Sharing the field among bonds: the XYZ model in a field on a star with four arms

Each site has a spin ½ with Pauli matrices X, Y, Z, and a string is a product of these. Enclose the lowest eigenvalue E₀ of
  (a) H = −5X₁X₂ − 2Y₁Y₂ − Z₁Z₂ − 5X₁X₃ − 2Y₁Y₃ − Z₁Z₃ − 5X₁X₄ − 2Y₁Y₄ − Z₁Z₄ − 5X₁X₅ − 2Y₁Y₅ − Z₁Z₅ − 4Z₁ − 8Z₂ − 8Z₃ − 8Z₄ − 8Z₅
  (b) H = −2X₁X₂ + Y₁Y₂ + 2Z₁Z₂ − 2X₁X₃ + Y₁Y₃ + 2Z₁Z₃ − 2X₁X₄ + Y₁Y₄ + 2Z₁Z₄ − 2X₁X₅ + Y₁Y₅ + 2Z₁Z₅ − 8Z₁ − 2Z₂ − 2Z₃ − 2Z₄ − 2Z₅
  (c) H = −7X₁X₂ − 2Y₁Y₂ + 2Z₁Z₂ − 7X₁X₃ − 2Y₁Y₃ + 2Z₁Z₃ − 7X₁X₄ − 2Y₁Y₄ + 2Z₁Z₄ − 7X₁X₅ − 2Y₁Y₅ + 2Z₁Z₅ − 24Z₁ − 6Z₂ − 6Z₃ − 6Z₄ − 6Z₅
  (d) H = −2X₁X₂ + Y₁Y₂ + Z₁Z₂ − 3X₁X₃ − Z₁Z₃ + 3X₁X₄ − 2Y₁Y₄ − Z₁Z₄ + 3X₁X₅ − 2Y₁Y₅ − Z₁Z₅ − 8Z₁ − 8Z₂ − 2Z₃ − 2Z₄ − 2Z₅

Bounds are rounded outwards (lower ones down, upper ones up). Percentages come from the rounded numbers as printed.

(a) Giving each term its own lowest eigenvalue, E₀ ≥ −68. On one bond, ZZ = q = ±1 is conserved, so YY = −qXX and the second Z is q times the first. That leaves two anticommuting strings, so xXX + yYY + zZZ with fields −b and −b′ has the lowest level qz − √((x − qy)² + (b + qb′)²), listed below for q = 1 and then −1. Each site's field may be divided among its bonds so as to raise the total. Split H into the left sides of
  −5X₁X₂ − 2Y₁Y₂ − Z₁Z₂ − Z₁ − 8Z₂ ≥ min(−1 − √(3² + 9²), 1 − √(7² + 7²)) = −1 − 3√10
  −5X₁X₃ − 2Y₁Y₃ − Z₁Z₃ − Z₁ − 8Z₃ ≥ −1 − 3√10
  −5X₁X₄ − 2Y₁Y₄ − Z₁Z₄ − Z₁ − 8Z₄ ≥ −1 − 3√10
  −5X₁X₅ − 2Y₁Y₅ − Z₁Z₅ − Z₁ − 8Z₅ ≥ −1 − 3√10
So E₀ ≥ −4 − 12√10 ≥ −41.9474.

For an upper bound, take these blocks side by side (unnormalized, with Z = 1 on ↑):
  7|↑↑↑⟩ − |↑↑↓⟩ − |↑↓↑⟩ − 2|↓↑↑⟩ + |↓↑↓⟩ + |↓↓↑⟩ on sites 1, 3 and 5, with ⟨X₁⟩ = −32/57, ⟨Y₁⟩ = 0, ⟨Z₁⟩ = ⟨Z₁Z₃⟩ = ⟨Z₁Z₅⟩ = 15/19, ⟨Z₃⟩ = ⟨Z₅⟩ = 53/57, ⟨X₁X₃⟩ = ⟨X₁X₅⟩ = 6/19, ⟨Y₁Y₃⟩ = ⟨Y₁Y₅⟩ = −10/57
  6|↑⟩ − |↓⟩ on site 2, with ⟨X₂⟩ = −12/37, ⟨Y₂⟩ = 0, ⟨Z₂⟩ = 35/37
  6|↑⟩ − |↓⟩ on site 4, with ⟨X₄⟩ = −12/37, ⟨Y₄⟩ = 0, ⟨Z₄⟩ = 35/37
A term's mean is the product of its parts' means in the blocks. This gives ⟨H⟩ = −5·(−32/57)·(−12/37) − (15/19)·(35/37) − 5·(6/19) − 2·(−10/57) − 15/19 − 5·(−32/57)·(−12/37) − (15/19)·(35/37) − 5·(6/19) − 2·(−10/57) − 15/19 − 4·(15/19) − 8·(35/37) − 8·(53/57) − 8·(35/37) − 8·(53/57) ≤ −40.5196.

Hence −41.9474 ≤ E₀ ≤ −40.5196, a gap of 3.5% of the trial energy's depth below the spectrum's mean (at 0). Numerically (uncertified) E₀ ≈ −41.5322, so the upper bound has 71% of the slack.

(b) Term by term, E₀ ≥ −36. Split H into the left sides of
  −2X₁X₂ + Y₁Y₂ + 2Z₁Z₂ − 2Z₁ − 2Z₂ ≥ min(2 − √(3² + 4²), −2 − √(1² + 0²)) = −3
  −2X₁X₃ + Y₁Y₃ + 2Z₁Z₃ − 2Z₁ − 2Z₃ ≥ −3
  −2X₁X₄ + Y₁Y₄ + 2Z₁Z₄ − 2Z₁ − 2Z₄ ≥ −3
  −2X₁X₅ + Y₁Y₅ + 2Z₁Z₅ − 2Z₁ − 2Z₅ ≥ −3
So E₀ ≥ −12.

Both values of q tie on every bond, as these fields are tuned to make a product state exact. With ⟨Z⟩ = 1/2 and ⟨X⟩ = √3/2 on every site, ⟨H⟩ = −8·(3/4) + 8·(1/4) − 16·(1/2) = −12. The bounds meet, so E₀ = −12.

(c) Term by term, E₀ ≥ −92. Split H into the left sides of
  −7X₁X₂ − 2Y₁Y₂ + 2Z₁Z₂ − 6Z₁ − 6Z₂ ≥ min(2 − √(5² + 12²), −2 − √(9² + 0²)) = −11
  −7X₁X₃ − 2Y₁Y₃ + 2Z₁Z₃ − 6Z₁ − 6Z₃ ≥ −11
  −7X₁X₄ − 2Y₁Y₄ + 2Z₁Z₄ − 6Z₁ − 6Z₄ ≥ −11
  −7X₁X₅ − 2Y₁Y₅ + 2Z₁Z₅ − 6Z₁ − 6Z₅ ≥ −11
So E₀ ≥ −44.

With ⟨Z⟩ = 2/3 and ⟨X⟩ = √5/3 on every site, ⟨H⟩ = −28·(5/9) + 8·(4/9) − 48·(2/3) = −44. The bounds meet, so E₀ = −44.

(d) Term by term, E₀ ≥ −42. Split H into the left sides of
  −2X₁X₂ + Y₁Y₂ + Z₁Z₂ − Z₁ − 8Z₂ ≥ min(1 − √(3² + 9²), −1 − √(1² + 7²)) = 1 − 3√10
  −3X₁X₃ − Z₁Z₃ − Z₁ − 2Z₃ ≥ min(−1 − √(3² + 3²), 1 − √(3² + 1²)) = −1 − 3√2
  3X₁X₄ − 2Y₁Y₄ − Z₁Z₄ − 3Z₁ − 2Z₄ ≥ min(−1 − √(5² + 5²), 1 − √(1² + 1²)) = −1 − 5√2
  3X₁X₅ − 2Y₁Y₅ − Z₁Z₅ − 3Z₁ − 2Z₅ ≥ −1 − 5√2
So E₀ ≥ −2 − 13√2 − 3√10 ≥ −29.8717.

For an upper bound, start from the state with Z₁ = Z₂ = Z₃ = Z₄ = Z₅ = 1. With c = cos θ and s = sin θ, U = exp(iθG/2) has U†PU = cP + i·sPG if P anticommutes with G. Apply U in turn for
  G = X₁Y₄, c₁ = 12/13, s₁ = 5/13
  G = X₁Y₅, c₂ = 12/13, s₂ = 5/13
  G = X₁Y₃, c₃ = 24/25, s₃ = −7/25
Only products of the fixed strings have nonzero means in the starting state, so ⟨X₁X₂⟩ = ⟨Y₁Y₂⟩ = 0, ⟨Z₁Z₂⟩ = ⟨Z₁⟩ = c₁c₂c₃ = 3456/4225, ⟨X₁X₃⟩ = −s₃ = 7/25, ⟨Z₁Z₃⟩ = c₁c₂ = 144/169, ⟨X₁X₄⟩ = −s₁ = −5/13, ⟨Y₁Y₄⟩ = s₁c₂c₃ = 288/845, ⟨Z₁Z₄⟩ = c₂c₃ = 288/325, ⟨X₁X₅⟩ = −s₂ = −5/13, ⟨Y₁Y₅⟩ = c₁s₂c₃ = 288/845, ⟨Z₁Z₅⟩ = c₁c₃ = 288/325, ⟨Z₂⟩ = 1, ⟨Z₃⟩ = c₃ = 24/25, ⟨Z₄⟩ = c₁ = 12/13, ⟨Z₅⟩ = c₂ = 12/13. This gives ⟨H⟩ = 3456/4225 − 3·(7/25) − 144/169 + 3·(−5/13) − 2·(288/845) − 288/325 + 3·(−5/13) − 2·(288/845) − 288/325 − 8·(3456/4225) − 8 − 2·(24/25) − 2·(12/13) − 2·(12/13) ≤ −26.4736.

Hence −29.8717 ≤ E₀ ≤ −26.4736, a gap of 13% of the trial energy's depth below the spectrum's mean (at 0). Numerically E₀ ≈ −26.7260, so the lower bound has 93% of the slack.